Free energy of the lattice gas on the square lattice with two types of bond

The infinite square lattice has sites A and B in each cell (x,y). With a bare letter meaning cell 0, the bonds of type 1 are the translates of A–B, A–B(−1,0) and A–B(0,−1); those of type 2 are the translates of A–B(−1,−1). Each site holds n = 0 or 1 particles. The Boltzmann weight has a factor (1/8)^(nᵢnⱼ) for each bond of type 1, 3^(nᵢnⱼ) for each bond of type 2 and 4^nᵢ for each site. Z sums these weights on a box of N sites with free boundaries. Bound p = lim (ln Z)/N, which is −βf per site.

Bounds are rounded outwards (lower ones down, upper ones up). Gaps and percentages come from the printed numbers.

Give the states 0, 1 independent probabilities (9/10, 1/10) on A; (2/7, 5/7) on B. By Gibbs–Bogoliubov, p is at least any state's entropy plus its mean log weight, here 0.4617 + (3/28) ln(1/8) + (1/28) ln 3 + (57/140) ln 4, so p ≥ 0.8425.

Order the sites by y, then x, then letter, and write the weight as a product of one factor W per site, which depends on that site and on a few earlier ones, its shield. Summing over the last site turns its W into a number R(shield), and so on backwards, so each site multiplies Z by between min R and max R. Moving a positive factor from some sites in one W to their translates in another leaves p unchanged, and can make R more even. Each site is numbered 0, and its shield 1, 2, … is the first k of its list, but always includes those before the semicolon, with which it interacts.
A: B(−1,0), B(0,−1), B(−1,−1); B(1,−1), B(2,−1), B(−2,0), B(3,−1), B(−3,0), B(4,−1), B(−4,0)
B: A; B(−1,0), B(1,−1), B(0,−1), B(2,−1), B(−2,0), B(3,−1), B(−3,0), B(4,−1), B(−4,0)

With nothing moved, only the sites that interact with site 0 matter.
A: W = (1/8)^(n₀n₁ + n₀n₂) · 3^(n₀n₃) · 4^n₀, so R(000) = 1 + 4 = 5, R(001) = 1 + 12 = 13, R(010) = R(100) = 1 + 1/2 = 3/2, R(011) = R(101) = 1 + 3/2 = 5/2, R(110) = 1 + 1/16 = 17/16, R(111) = 1 + 3/16 = 19/16.
B: W = (1/8)^(n₀n₁) · 4^n₀, so R(0) = 1 + 4 = 5, R(1) = 1 + 1/2 = 3/2.
Hence 17/16 × 3/2 ≤ e^(2p) ≤ 13 × 5, and 0.233 ≤ p ≤ 2.088.

At k = 1, move factors from 1 of A to 0 of B; 2 of A to 0 of B; 3 of A to 0 of B and 1 of B to 0 of A.
A: W = (1/8)^(n₀n₁ + n₀n₂) · 3^(n₀n₃) · 4^n₀ · (7/3)^(n₁ + n₂) · (5/7)^n₃ · (5/9)^n₀, so R(000) = 1 + 2.222 = 3.222, R(001) = 0.714 + 4.762 = 5.476, R(010) = R(100) = 2.333 + 0.648 = 2.981, R(011) = R(101) = 1.667 + 1.389 = 3.056, R(110) = 5.444 + 0.189 = 5.633, R(111) = 3.889 + 0.405 = 4.294.
B: W = (1/8)^(n₀n₁) · 4^n₀ · (3/7)^(2n₀) · (7/5)^n₀ · (9/5)^n₁, so R(0) = 1 + 36/35 = 71/35, R(1) = 9/5 + 81/350 = 711/350.
Hence, rounding outwards, 2.981 × 71/35 ≤ e^(2p) ≤ 5.634 × 711/350, and 0.899 ≤ p ≤ 1.219.

Next, arbitrary moved factors are optimized for each side separately, the lower one by a local search. The upper bound is then the Markov entropy decomposition, which replaces the entropy per site by that of a site given its shield. Gaps are relative to Δ = p − 0.7438, the gain over uniformly random states, which is 0.246 at the midpoint of the best bounds.
k | shield states | p ≥ | p ≤ | gap/Δ | time
1 | 10 | 0.899 | 1.176 | 113% | 0.2 s
2 | 12 | 0.919 | 1.066 | 60% | 0.2 s
3 | 16 | 0.926 | 1.039 | 46% | 0.2 s
4 | 32 | 0.981 | 0.997 | 6.5% | 0.2 s
6 | 128 | 0.9884 | 0.9903 | 0.77% | 0.4 s
8 | 512 | 0.98918 | 0.98957 | 0.16% | 1 s
10 | 2,048 | 0.989380 | 0.989421 | 0.017% | 17 s

Adding B(1,−1) for A and B(0,−1) for B at k = 4 divides the gap by 7.1, while adding B(1,−1) for B at k = 3 removes 23% of it. The Bethe approximation, 1.0069, lies 7.1% of Δ above the best upper bound. At k = 8, the upper bound is 2.088 with nothing moved, 1.1757 with one-site factors, 1.0013 with pairs, 0.99075 with triples, 0.98959 with four-site factors and 0.98957 with all.

The local distribution that attains the k = 10 upper bound has, uncertified, ⟨nᵢnⱼ⟩ = 0.071 on type 1, ⟨nᵢnⱼ⟩ = 0.196 on type 2 and ⟨nᵢ⟩ = 0.407, against 0.071, 0.071 and 0.407 in the product state. With the weight 4^(nᵢ) changed to w^(nᵢ), the bounds on p are these.
w | product state ≥ | k = 8 ≥ | k = 8 ≤
5/3 | 0.535 | 0.66495 | 0.66506
5/2 | 0.665 | 0.80713 | 0.80735
3 | 0.731 | 0.87559 | 0.87587
4 | 0.842 | 0.98918 | 0.98957
5 | 0.934 | 1.08191 | 1.08239
6 | 1.013 | 1.16064 | 1.16119
10 | 1.249 | 1.39521 | 1.39590